¹⁹⁵Pb in the i13/2–p3/2–f5/2–p1/2 shell model with a contact force

¹⁹⁵Pb is modelled as 13 neutrons outside an inert ¹⁸²Pb core, in the finite basis of the orbits 0i13/2, 2p3/2, 1f5/2 and 2p1/2 at ε = 0, 0.7, 1 and 1.6 MeV. They interact only through the contact force −C b³ δ(r₁ − r₂), for oscillator orbitals of length b, with C = 50 MeV. Bound the ground-state energy E, the lowest of 498,559 levels.

Bounds are rounded outwards (lower ones down, upper ones up). Gaps come from the printed numbers, and each set of other percentages is rounded to sum to 100%, counting any unlisted rest.

Some diagonal elements of the interaction V, in MeV:
i13/2–i13/2, J = 0, 2, 4, 6, 8, 10, 12: −2.35, −0.58, −0.31, −0.20, −0.14, −0.09, −0.06
i13/2–p3/2, J = 5…8: −0.30, 0, −0.10, 0
i13/2–f5/2, J = 4…9: 0, −0.06, 0, −0.12, 0, −0.32
p3/2–p3/2, J = 0, 2: −1.45, −0.29
p3/2–f5/2, J = 1…4: 0, −0.09, 0, −0.31
f5/2–f5/2, J = 0, 2, 4: −1.30, −0.30, −0.12
Between J = 0 pairs in i13/2, p3/2, f5/2, p1/2, V ≈ [−2.35, −0.64, −0.93, −0.45; −0.64, −1.45, −0.66, −1.02; −0.93, −0.66, −1.30, −0.46; −0.45, −1.02, −0.46, −0.72].

Average over all determinants of (i13/2)¹³. Pair counts times means of the unrounded V are 78·(−0.1807) for i13/2–i13/2. With Σε = 0, this centroid gives E ≤ −14.09.

H is the sum over 78 pairs of V + (ε₁ + ε₂)/12, whose lowest eigenvalues are at least −3.590 (J = 0⁺), −1.381 (J = 0⁺), −1.098 (J = 2⁺), −0.515 (J = 0⁺) and −0.484 (J = 2⁺). So E ≥ 78·(−3.590) ≥ −280.02. By Sasaki's bound one pair state holds at most (13 − 1)/2 = 6 pairs, so filling the multiplets gives E ≥ 6·(−3.590) + 6·(−1.381) + 30·(−1.098) + 6·(−0.515) + 30·(−0.484) ≥ −80.38.

Minimizing ⟨H⟩ over two-body density matrices that obey necessary conditions gives a lower bound. Coupled to good angular momentum, the matrix has 67 entries. D, Q and G require ⟨O†O⟩ ≥ 0 for O = aa, a†a† and a†a, and T1 and T2 require ⟨O†O + OO†⟩ ≥ 0 for a†a†a† and a†a†a, in blocks labelled by the rank and parity of O. Where a row's optimum clearly violates a block not yet imposed, one is named.
conditions | blocks, largest size | E ≥ | gap | violated eigenvalue | time
D | 15, 6 | −279.95 | 8821% | G(1⁺): −7.9 | 30 ms
DQ | 30, 6 | −277.98 | 8755% | G(1⁺): −5.5 | 50 ms
DG | 35, 9 | −18.98 | 64% | T2(3/2⁻): −0.13 | 0.1 s
DQG | 50, 9 | −18.98 | 64% | T2(3/2⁻): −0.13 | 0.1 s
+T1 | 80, 16 | −18.96 | 63% | T2(3/2⁻): −0.10 | 0.3 s
+T2 | 115, 50 | −18.79 | 58% | – | 2 s
From above, Hartree–Fock (0.1 s) gives −14.09 and diagonalization in the better parity sector (249,283 states, 14 s) gives −17.07. So −18.79 ≤ E ≤ −17.07 MeV, with the lower bound from the +T2 row, whose own certificate isn't printed. Gaps to that upper bound are shares of 2.98 MeV, the trial state's gain below the centroid.

In the trial state, the DQG certificate's squares make up its gap of 1.91 MeV (G 95%, D 5%). Of its 20 G blocks, these matter most. Listed, from unrounded values, are the lowest eigenvalue at the DQ optimum, the MeV lost if the block is dropped, its squares' value in the trial state, and the main transitions in its leading square.
block | eigenvalue | loss | value | transitions
(1⁺) | −5.50 | 6.2 | 0.24 | 46% i13/2→i13/2, 19% p3/2→p3/2, 11% p1/2→p1/2
(3⁺) | −5.50 | 0.70 | 0.38 | 79% i13/2→i13/2, 11% p3/2→p3/2
(9⁺) | −5.50 | 0.36 | 0.12 | 100% i13/2→i13/2
(4⁻) | −5.50 | 0.063 | 0.13 | 77% f5/2→i13/2, 23% i13/2→f5/2
(5⁻) | −5.50 | 0.049 | 0.17 | 52% p3/2→i13/2, 23% i13/2→p3/2, 20% f5/2→i13/2
(7⁻) | −5.50 | 0.038 | 0.15 | 42% p1/2→i13/2, 23% p3/2→i13/2, 13% f5/2→i13/2
(5⁺) | −5.50 | 0.022 | 0.10 | 100% i13/2→i13/2
(2⁺) | −5.50 | 0.021 | 0.03 | 54% p1/2→p3/2, 25% p3/2→p1/2, 11% p1/2→f5/2

The orbits' occupations (uncertified), and the number of pairs in the fullest J = 0 state, with I the total spin:
optimum | i13/2 | p3/2 | f5/2 | p1/2 | pairs | ⟨I²⟩
DQ | 7.00 | 2.00 | 3.00 | 1.00 | 78.00 | −4133.3
DQG | 9.70 | 1.47 | 1.42 | 0.41 | 3.19 | 0.0
+T1 | 9.65 | 1.52 | 1.43 | 0.40 | 3.24 | 0.008
+T2 | 9.31 | 1.67 | 1.57 | 0.45 | 3.35 | 0.03
Hartree–Fock | 13.00 | 0 | 0 | 0 | 0.86 | 48.8
diagonalization | 9.34 | 1.70 | 1.53 | 0.44 | 2.81 | 48.8
The +T2 optimum is still no state, as an odd number of nucleons has ⟨I²⟩ ≥ 3/4.

With ⟨H⟩ ≤ −17.07 added, the last rung proves that the lowest state has, on average, 6.16 to 12.39 nucleons in i13/2, 0.03 to 3.65 in p3/2, 0.02 to 3.97 in f5/2 and 0.00 to 1.75 in p1/2. So i13/2 holds at least 0.61 fewer than the 13 of simple filling.